Ground-space overlaps and the gap of a qutrit chain with a matrix-product ground state

On an infinite chain with the states |0⟩, |1⟩, |2⟩, Ω has amplitudes ⋯A(s₁)A(s₂)⋯, where
A(0) = [[0,1], [−1,0]]
A(1) = [[1,0], [0,1]]
A(2) = [[0,1], [1,0]]
In H = Σhᵢ, each h projects 2 adjacent sites on the kernel of their density matrix in Ω. Bound the bulk gap Δ.

All bounds are rounded outwards (lower ones down, upper ones up). Percentages come from the printed bounds.

The entries of A(s₁)A(s₂) give the 2-site states that occur in Ω:
(1,1): −|00⟩ + |02⟩ + |11⟩ − |20⟩ + |22⟩
(1,2): |01⟩ + |10⟩ + |12⟩ + |21⟩
(2,1): −|01⟩ − |10⟩ + |12⟩ + |21⟩
(2,2): −|00⟩ − |02⟩ + |11⟩ + |20⟩ + |22⟩
They span 4 of 9 dimensions. Products of length 2 span all 2×2 matrices and 3 sites have exactly 4 zero-energy states. So on any longer stretch those differ only by their end indices, and Ω is the infinite chain's only one.

Lower bounds. Let εₘ be the least nonzero level of m consecutive terms with open ends. Terms more than 1 apart commute, so their products are ≥ 0, and ‖h‖ ≤ 1. Squaring the block and adding its translates, as Knabe did, then gives Δ ≥ (mεₘ − 1)/(m − 1). Gosset and Mozgunov's weights j(m + 1 − j) on the terms give (28/27)(ε₆ − 3/28) at m = 6. A semidefinite program also finds a γ for which H² − γH splits into positive m-term pieces and positive distant products, so Δ ≥ γ.
m | largest matrix | εₘ ≥ | Knabe | Gosset–Mozgunov | unknowns in the program | γ | seconds
2 | 7 | 1/2 | none | none | 6 | none | <0.01
3 | 21 | 0.4489 | 0.173 | 0.206 | 78 | 0.293 | 0.03
4 | 61 | 0.4132 | 0.2176 | 0.253 | 780 | 0.3480 | 0.3
5 | 183 | 0.3984 | 0.248 | 0.2795 | 7260 | 0.34976 | 63
6 | 547 | 0.3865 | 0.2638 | 0.289 | – | not run | 0.6

The transfer map E(X) = ΣA(s)XA(s)ᵀ is [[1,2], [2,1]] on X₁₁,X₂₂ and 1 on X₁₂ (likewise transposed). From (x + 1)(x − 1)²(x − 3) = 0 its top eigenvalue is λ = 3, with left eigenvector L = diag(1, 1) and right R = diag(1, 1). The next in modulus is 1, so the correlation length is 0.910.

Inner products of n-site ground states are entries of Eⁿ, here block by block:
E²: [[5,4], [4,5]]; 1
E³: [[13,14], [14,13]]; 1
E⁴: [[41,40], [40,41]]; 1
E⁵: [[121,122], [122,121]]; 1
They fix δ = ‖G_XY G_YZ − G_XYZ‖, where G projects on the zero-energy states of adjacent stretches X, Y, Z. Following Fannes, Nachtergaele and Werner, cover the chain by blocks XY of m terms, s = |X| = |Z| sites apart. Each is at least εₘ(1 − G), and those projectors add up to an operator with gap at least 1 − 2δ. Averaging over the s placements gives Δ ≥ (s/m)εₘ(1 − 2δ):
2+1+2 sites: δ² = 9/49, δ ≤ 0.429, Δ ≥ (2/2)·1/2·0.142 ≥ 0.0710
2+2+2 sites: δ² = 81/4900, δ ≤ 0.129, Δ ≥ (2/3)·0.4489·0.742 ≥ 0.222
3+2+3 sites: δ² = 49/3721, δ ≤ 0.115, Δ ≥ (3/4)·0.4132·0.77 ≥ 0.238
3+3+3 sites: δ² = 1/676, δ ≤ 0.0385, Δ ≥ (3/5)·0.3984·0.923 ≥ 0.220
4+3+4 sites: δ ≤ 0.038, Δ ≥ (4/6)·0.3865·0.924 ≥ 0.238
Nachtergaele's martingale method instead sorts an excitation by the leftmost site Z at which it leaves the ground space. If YZ has n sites and m terms, X is infinite and δ√n < 1, then Δ ≥ εₘ(1 − δ√n)²/m:
∞+2+1 sites: δ ≤ 0.126, δ√3 ≤ 0.219, Δ ≥ 1/2·0.781²/2 ≥ 0.152
∞+3+1 sites: δ ≤ 0.0431, δ√4 ≤ 0.087, Δ ≥ 0.4489·0.913²/3 ≥ 0.124
∞+4+1 sites: δ ≤ 0.0143, δ√5 ≤ 0.032, Δ ≥ 0.4132·0.968²/4 ≥ 0.0967
∞+5+1 sites: δ ≤ 0.00476, δ√6 ≤ 0.012, Δ ≥ 0.3984·0.988²/5 ≥ 0.0777
∞+6+1 sites: δ ≤ 0.00159, δ√7 ≤ 0.005, Δ ≥ 0.3865·0.995²/6 ≥ 0.0637

One site has density matrix [[1,0,0], [0,1,0], [0,0,1]]/3. A single mode Σₓe^(ikx)(Oₓ − ⟨O⟩)Ω is orthogonal to Ω, so Δ is at most its energy f/S, where f and S are the Fourier sums over all x of ⟨O₀†HOₓ⟩ and of the connected Cₓ = ⟨O₀†Oₓ⟩. Leaving out each O that repeats a bound:
O | ⟨O⟩ | C₀, C₁, C₂ | f | k | S | Δ ≤
|0⟩⟨0| | 1/3 | 2/9, 0, 0 | 10/27 − (2/27) cos k | 0 | 2/9 | 4/3
|0⟩⟨1| | 0 | 1/3, 1/9, 1/27 | 10/27 + (4/27) cos k | 0 | 2/3 | 7/9
Optimizing a plane wave of one tensor that replaces the A's on 1, 2, 3, 4, 5 sites (8, 24, 72, 216, 648 parameters, 1 s) gives Δ ≤ 0.371, 0.35064, 0.35017, 0.35013, 0.35013 at k = 0.

So 0.34976 ≤ Δ ≤ 0.35013, a width of 0.11% of the upper bound. Overlapping blocks reach 68% of the upper bound, and the martingale method 43%.